A moment hierarchy for spins 1/2 on a polyhedron of 16 triangles and 8 quadrilaterals

All 18 sites have spin s = 1/2. H = Σ J Sᵢ·Sⱼ over 40 bonds:
J = 1 on the path 1–2–…–18, 1–3, 1–4, 2–5, 2–9, 3–10, 3–11, 3–12, 4–13, 5–8, 5–9, 5–13, 6–13, 6–16, 7–16, 8–16, 9–14, 9–15, 10–14, 12–14, 13–17, 14–17, 15–18, 16–18
It has 262,144 states and 8 site symmetries. Enclose its ground-state energy E₀.

Bounds are rounded outwards (lower ones down, upper ones up). Gaps and percentages come from the printed bounds.

Luttinger–Tisza. As a matrix, J + diag(μ) ⪰ 0 for μ = 1 on {1,7,11,18}, 4 on {2,4,6,8,10,12,15,17} and 2 on {3,5,9,13,14,16}. Then H + ½Σ μSᵢ² is a sum of squares, and E₀ ≥ −½Σ μ s(s+1) = −½(4×1×0.75 + 8×4×0.75 + 6×2×0.75) ≥ −18.0000. With s² instead, unentangled states have ⟨H⟩ ≥ −6.0000.

Or split H into solvable pieces and their symmetry images, and add up the minima. S(A) sums the spins on the sites A:
  0.5 S₂·S(1,3,5,9) ≥ −0.5×(1/2)×(2 + 1) = −0.75 [8 images]
  0.25 S(1,2,3)² ≥ 0.25×(1/2)×(3/2) = 0.1875 [8 images]
  0.25 S(2,5,9)² ≥ 0.25×(1/2)×(3/2) = 0.1875 [8 images]
Pairs in several pieces get their full J: 2×0.5 = 1 on 1–2, 1–3, 2–3, 2–5, 2–9, 5–9 (and pairs equivalent by symmetry). Subtract the squares' s(s+1) terms, 12×0.75 = 9. So E₀ ≥ −8×0.75 + 8×0.1875 + 8×0.1875 − 9 = −12. Luttinger–Tisza's optimum would make 0.5 S₂·S(1,3,5,9) ≈ −1.50, below its minimum.

Singlets on 1–4, 2–5, 3–12, 6–16, 7–8, 9–14, 10–11, 13–17, 15–18 give E₀ ≤ −9×0.75 = −6.75.

Matrix-product states of spin 1 keeping 10, 30, 100 and 182 multiplets (1 s) certify E₀ ≤ −9.4866, −9.5693, −9.5729 and −9.5729. From below, minimize ⟨H⟩ over moments that obey ⟨O†O⟩ ≥ 0 for O in a growing span of operators, and two commutator conditions that any ground state meets. Quadratics are Sᵢ·Sⱼ, Sᵢ×Sⱼ and the symmetric traceless tensors SᵢᵃSⱼᵇ. Gaps are relative to the best trial energy, −9.5729:
  the identity and the 18 spins, which is Luttinger–Tisza with the best μ (31 moments, <0.1 s): E₀ ≥ −18.0000, gap 88%
  + quadratics on the 40 bonds (295 moments, 0.1 s): E₀ ≥ −10.3690, gap 8.3%
  + quadratics on 112 pairs within distance 2 (1161 moments, 1 s): E₀ ≥ −10.0741, gap 5.2%
  + quadratics on all 153 pairs (1301 moments, 2 s): E₀ ≥ −9.9741, gap 4.2%
  + ⟨[H, Sᵢ·Sⱼ×Sₖ]⟩ = 0 (1301 moments, 2 s): E₀ ≥ −9.9390, gap 3.8%
  + ⟨[O†, [H, O]]⟩ ≥ 0 (1301 moments, 10 s): E₀ ≥ −9.8881, gap 3.3%
So −0.54934 ≤ E₀/18 ≤ −0.53182. Entanglement gains at least −6 + 9.5729 = 3.5729, and the enclosure's width, 0.3152, is 8.8% of that.

The quadratics gain 8.0259 in reaching −9.9741. That bound falls to −10.2063 (3% of the gain lost) without Sᵢ·Sⱼ, falls to −10.1067 (2% of the gain lost) without Sᵢ×Sⱼ and falls to −9.9941 (under 1% of the gain lost) without the tensors.

Uncertified mean ⟨Sᵢ·Sⱼ⟩ in the last relaxation (trial state in brackets), for 54 of the 153 pairs:
  distance 1: −0.395 (−0.400) on 8 pairs like 1–2, 0.077 (0.199) on 4 pairs like 1–3, −0.303 (−0.328) on 8 pairs like 2–3, −0.302 (−0.338) on 8 pairs like 2–5, −0.290 (−0.320) on 8 pairs like 2–9, 0.031 (0.179) on 4 pairs like 5–9
  distance 2: 0.172 (0.218) on 4 pairs like 1–5
  distance 3: −0.134 (−0.170) on 8 pairs like 1–6
  distance 4: 0.117 (0.171) on 2 pairs like 1–7
The pieces' gap of 25% arises as the trial state's unrounded correlations give 0.5 S₂·S(1,3,5,9) ≈ −0.69 against −0.75, 0.25 S(1,2,3)² ≈ 0.30 against 0.1875 and 0.25 S(2,5,9)² ≈ 0.32 against 0.1875.

With ⟨H⟩ at most the trial energy, quadratics and commutators certify that in any ground state ⟨Sᵢ·Sⱼ⟩, averaged over the 4 pairs like 1–3, is in [−0.204, 0.229], which leaves its sign open. Likewise S(S+1) ≤ 3.5, so the total spin is at most 1.